A ±J spin glass on the Shastry–Sutherland lattice, repeating every 24 sites

The infinite Shastry–Sutherland lattice has sites (1,−2), (−2,−1), (2,1), (−1,2), repeated with periods (6,0) and (0,6), with metric R² = x² + y². Spins σ = ±1 have H = −Σ J σσ′, with bonds on the pairs at R² = 8 and those at 10. The couplings have periods (18,0) and (0,12). A cell's sites are a (1,−2), b (7,−2), c (13,−2), d (−2,−1), e (4,−1), f (10,−1), g (2,1), h (8,1), i (14,1), j (−1,2), k (5,2), l (11,2), m (1,4), n (7,4), o (13,4), p (−2,5), q (4,5), r (10,5), s (2,7), t (8,7), u (14,7), v (−1,8), w (5,8), x (11,8). Two letters name a bond, which may cross into the next cell. Unless listed, J = 1.

Sample 1: J = −1 on ad, ag, cx, dv, eg, gm, hk, il, lo, nr, nt, op, qw.
Sample 2: J = −1 on ag, bt, cf, fx, io, jm, lr, mp, mq, pu, uv.
Sample 3: J = −1 on av, be, bh, bt, bw, cf, ci, dj, gm, hk, lo, mp, ms, nr, nt, op, ou, pu, pv, sw, tx, uv.
Sample 4: J = −1 on ad, as, be, eg, ek, il, jm, kn, kq, lr, qs, rx, tw, ux.

Bound each sample's ground-state energy per cell, E₀, over all configurations of the infinite lattice.

Per cell, E = −S + 2W, where S is the sum of the strengths |J|, and W is that sum over the broken (positive) terms. A loop with a negative product of J is frustrated: it must break a bond. If such loops are weighted so that those through each term add to at most its strength, their total weight is at most W. Those tried here repeat no letter, and loops must close in the infinite lattice.

Sample 1 has S = 60. Its shortest candidates have 3 terms (cfx, cux, egk, gjm, hkn, lor, opu, qsw), and the best weights give W ≥ 7. Breaking cx, eg, gj, hk, lo, op, qs in every cell would pay for these, but gives aekg no break. Allowing up to 4, 5, 6 terms (20, 42, 94 candidates) gives 8, 17/2, 9.
The certificate puts weight 1 on cux, egk, gjm, hkn, lor, opu, cfli, nqswt, aewqms. So E₀ ≥ −60 + 2·9 = −42.
Setting σ = −1 only on a, b, e, f, h, l, n, and reversing all spins with each step of (0,12), breaks cf, cu, ek, gm, kn, lr, nq, op, qw, so W = 9 and E₀ = −42. The shortest loops proved 78% of W.

Sample 2 has S = 60. Its shortest candidates have 3 terms (aeg, btw, gjm, ilo, lor, mqs, opu), and the best weights give W ≥ 6. Breaking ae, bt, gj, lo, mq, op in every cell would pay for these, but gives cdvu no break. Allowing up to 4, 5, 6, 7 terms (19, 43, 103, 229 candidates) gives 8, 53/6, 19/2, 10.
The certificate puts weight 1/2 on aeg, gjm, ilo, lor, mqs, opu, adjg, cfli, gkqm, hlrn, ijpo, mpvs, adcuv, cdvpu, bfcxtw, cidvux, aebtnqs, bfxrnqw, bewqknt, ekhfxtw. So E₀ ≥ −60 + 2·10 = −40.
Setting σ = +1 only on m breaks ag, bt, cf, fx, gm, io, lr, ms, pu, uv, so W = 10 and E₀ = −40. The shortest loops proved 60% of W.

Sample 3 has S = 60. Its shortest candidates have 3 terms (adv, asv, bfh, cdi, cfx, dij, gjm, hkn, ilo, jmp, lor, mqs, opu, puv, qsw, rtx), and the best weights give W ≥ 10. Breaking av, bf, cf, di, hk, jm, lo, pu, qs, rt in every cell would pay for these, but gives aews no break. Allowing up to 4, 5 terms (30, 50 candidates) gives 27/2, 14.
The certificate puts weight 1/2 on asv, adv, bfh, cdi, dij, gjm, hkn, ilo, jmp, lor, mqs, opu, puv, qsw, rtx, aews, adjg, bekh, cdvu, cfxu, gkqm, hlrn, ijpo, mpvs, nqwt, orxu, bfcxt, cilfx. So E₀ ≥ −60 + 2·14 = −32.
Setting σ = −1 only on a, c, d, e, g, k, n, p, q, s, v, and reversing all spins with each step of (0,12), breaks as, bh, di, dv, fx, gj, hn, jp, lo, mq, ou, pv, qw, tx, so W = 14 and E₀ = −32. The shortest loops proved 71% of W. A ground state can break terms with spare strength only at zero density, and here these are ae, ag, be, bt, bw, eg, ek, ew, fh, fl, gk, hl, kn, kq, nq, nr, nt, rt, tw.

Sample 4 has S = 60. Its shortest candidates have 3 terms (adv, aeg, asv, bew, btw, cux, gjm, hkn, ilo, jmp, lor, mqs, qsw, rtx), and the best weights give W ≥ 9. Breaking ae, av, bw, cu, hk, jm, lo, qs, rt in every cell would pay for these, but gives adjg no break. Allowing up to 4, 5, 6, 7 terms (24, 48, 110, 228 candidates) gives 23/2, 23/2, 23/2, 12.
The certificate puts weight 1 on cux, hkn, jmp, lor, rtx, cfli, gkqm; 1/2 on asv, aeg, adv, btw, bew, qsw, adjg, nqwt, aebtnqs, djgewsv. So E₀ ≥ −60 + 2·12 = −36.
Setting σ = +1 only on a, e breaks ag, av, ew, il, jm, kn, kq, lr, qs, rx, tw, ux, so W = 12 and E₀ = −36. The shortest loops proved 75% of W. Strength is spare on bf, bh, cd, di, ek, fh, fx, hl, ij, io, ms, nr, op, ou, pu, pv, uv.

All this took 0.8 s, with the cell's loops already listed.